A particle in a polyiamond of 22 triangles

·· ▲A ▼B ▲C ·· ▲D ·· ··
·· ▼E ▲F ▼G ▲H ▼I ▲J ··
▼K ▲L ▼M ▲N ▼O ▲P ▼Q ▲R
▲S ▼T ·· ▼U ·· ▼V ·· ··

These equilateral triangles of side 1 are joined along their common edges. Bound the lowest eigenvalue λ₁ of the continuum −∇² with hard walls. Then enclose the next levels.

Bounds are rounded outwards (lower ones down, upper ones up), and the tabulated levels μ are rounded down. Gaps and ratios come from the printed bounds.

The area is 11√3/2, so Faber–Krahn gives λ₁ ≥ 1.907. Along the three lattice directions, chord lengths ℓ are at most (4, 4, 3) in G, M and O; (4, 3, 3) in F, H and N; (3, 3, 3) in I. Each chord costs at least π²/ℓ², |∇ψ|² is 2/3 of the three squared derivatives' sum, and no triangle, listed or not, has a smaller Σ1/ℓ² than the first, so λ₁ ≥ (2π²/3)(1/16 + 1/16 + 1/9) ≥ 1.553.

Crouzeix–Raviart functions are linear on each triangle and match only at edge midpoints. Their lowest level μ obeys μu = 16u − 4s, where s sums u over the other edges of an edge's two triangles. By Collatz–Wielandt, the largest s/u for any positive u on the 24 inner edges bounds μ from below:

edge | u | s | s/u ≤
AB | 12 | 19 + 20 = 39 | 3.250
AE | 19 | 12 + 52 = 64 | 3.369
BC | 20 | 12 + 55 = 67 | 3.350
CG | 55 | 20 + 80 + 90 = 190 | 3.455
DI | 35 | 77 + 43 = 120 | 3.429
EF | 52 | 19 + 80 + 80 = 179 | 3.443
FG | 80 | 55 + 52 + 80 + 90 = 277 | 3.463
FM | 80 | 52 + 80 + 63 + 82 = 277 | 3.463
GH | 90 | 55 + 80 + 77 + 98 = 310 | 3.445
HI | 77 | 35 + 90 + 98 + 43 = 266 | 3.455
HO | 98 | 90 + 77 + 90 + 81 = 338 | 3.449
IJ | 43 | 35 + 77 + 36 = 148 | 3.442
JQ | 36 | 43 + 53 + 26 = 122 | 3.389
KL | 27 | 63 + 29 = 92 | 3.408
LM | 63 | 80 + 27 + 29 + 82 = 218 | 3.461
LT | 29 | 27 + 63 + 9 = 99 | 3.414
MN | 82 | 80 + 63 + 90 + 50 = 283 | 3.452
NO | 90 | 98 + 82 + 50 + 81 = 311 | 3.456
NU | 50 | 82 + 90 = 172 | 3.440
OP | 81 | 98 + 90 + 53 + 39 = 280 | 3.457
PQ | 53 | 36 + 81 + 39 + 26 = 182 | 3.434
PV | 39 | 81 + 53 = 134 | 3.436
QR | 26 | 36 + 53 = 89 | 3.424
ST | 9 | 29 | 3.223

So μ ≥ 16 − 4×277/80 = 43/20, from FG and FM. Liu's bound 1/λ₁ ≤ 1/μ + (0.1893h)² allows for what such functions miss on triangles of side h. With h = 1 it gives λ₁ ≥ 1.996. From above, take a continuous piecewise linear ψ with these values on the lattice with h = 1/2, where dots lie on the wall:

         ·   ·   ·       ·
       ·   5   6   ·   ·   ·
     ·   5  11  11   ·   5   ·
       ·  10  17  17  14   9   ·
 ·   ·   ·  14  20  20  15   8   ·
   ·   2   6  13  15  13   9   4   ·
     ·   2   ·   6   ·   5   ·   ·   ·
   ·   0   ·   ·   ·   ·   ·
 ·   ·   ·       ·       ·

With Σψ² = 3358 and Σψψ′ = 8019 over neighbouring pairs, λ₁ ≤ 32(10074 − 8019)/(10074 + 8019) ≤ 3.635. On finer meshes, the same two methods give:

h | edges | μ | lower | upper | gap/upper | time
1/2 | 114 | 2.705 | 2.641 | 3.624 | 27% | 7 ms
1/4 | 492 | 2.921 | 2.902 | 3.273 | 11% | 10 ms
1/8 | 2040 | 3.0132 | 3.008 | 3.156 | 4.7% | 30 ms
1/16 | 8304 | 3.0517 | 3.050 | 3.111 | 2.0% | 0.4 s (also bounding λ₂ to λ₉)

The finest mesh also proves λ₂ ≥ ρ = 5.69. For a normalized trial state u of energy Λ < ρ and a field σ with div σ = −Λu, let η² = ∫|σ − ∇u|². Lehmann–Goerisch gives 1/λ₁ ≤ 1/Λ + ρη²/(Λ²(ρ − Λ)).

degree | triangles | η² | lower | upper Λ | gap/upper | time
2 | 88 | 0.12 | 2.91 | 3.16 | 7.9% | 9 ms
4 | 88 | 0.0303 | 3.033 | 3.09911 | 2.1% | 10 ms
2 | 216, graded | 0.016 | 3.060 | 3.095 | 1.1% | 10 ms
4 | 344, graded | 0.00014 | 3.08025 | 3.08056 | 0.010% | 50 ms

With λ₆ ≥ 13.8 and five trial states of degree 4, the matrix form of the same bound gives:

level | Liu, h = 1/16 | lower | upper | upper over λ₁'s
2 | 5.697 | 5.72241 | 5.72274 | 1.86
3 | 7.775 | 7.8372 | 7.8385 | 2.54
4 | 10.22 | 10.2920 | 10.2942 | 3.34
5 | 11.08 | 11.1800 | 11.1841 | 3.63